A Delsarte–Yudin test of the harmonic frame {0, 1, 4, 14, 16} modulo 21 as a ground state of 1/(r² + 1)² on ℂP⁴

N = 21 pure states of a system with 5 levels act as classical particles. Unit vectors x and y have the distance r = √(1 − |⟨x,y⟩|²). The energy E sums 1/(r² + 1)² over all 210 pairs, and E₀ is its minimum. The candidate is the states with amplitudes ω^(ja)/√5, where ω = exp(2πi/21), a runs over 0, 1, 4, 14, 16, and j = 0, …, 20.

Bounds are rounded outwards (lower ones down, upper ones up).

Among the a, the differences 1, 2, …, 10 modulo 21 occur 1, 1, 1, 1, 1, 1, 1, 1, 1, 1 times. So |Σ ω^(ja)|² = 4, 4, 4, 4, 4, 4, 4, 4, 4, 4 for j = 1, …, 10, and dividing by 25 gives the squared overlaps.

With t = |⟨x,y⟩|², a pair has f(t) = 1/(2 − t)². The zonal polynomials of ℂP⁴ are P₁ = (5t − 1)/4, P₂ = (21t² − 12t + 1)/10, P₃ = (84t³ − 84t² + 21t − 1)/20, … Decimals are calculated from unrounded values, and then rounded.
t | partners n | f | P₁ | P₂ | P₃
4/25 | 20 | 625/2116 | −1/20 | −239/6250 | 8651/312500
So E/N = ½ Σ n f = 3125/1058. The candidate's structure factors S_k = 1 + Σ n P_k are S₁ = 0, S₂ = 147/625, S₃ = 24276/15625, so it's a 1-design. Any configuration's S_k are sums of squares, and for h = Σ c_k P_k,
2E/N = 21c₀ − h(1) + Σ n (f − h) + Σ_(k≥1) c_k S_k.
A bound needs h ≤ f and c₁, c₂, … ≥ 0.

Equality needs h to touch f at the candidate's value of t, tangentially. That takes degree 1, which the design's strength covers. At t = 4/25, f = 625/2116 and f′ = 15625/48668, so the tangent is h = 3750/12167 + (3125/12167) P₁. The slack f − h = (625/48668)(t − 4/25)²(73 − 25t)/(2 − t)² is nonnegative on [0, 1).

Hence E₀/N ≥ (21c₀ − h(1))/2 = (21 × 3750/12167 − 6875/12167)/2. Both slack sums vanish exactly on the candidate, so it is a ground state, and 2.953686 ≤ E₀/N ≤ 2.953687. Newton's products have no negative coefficient on P₁, P₂, …, so the proof works for every f with nonnegative derivatives: the candidate is universally optimal in Cohn and Kumar's sense.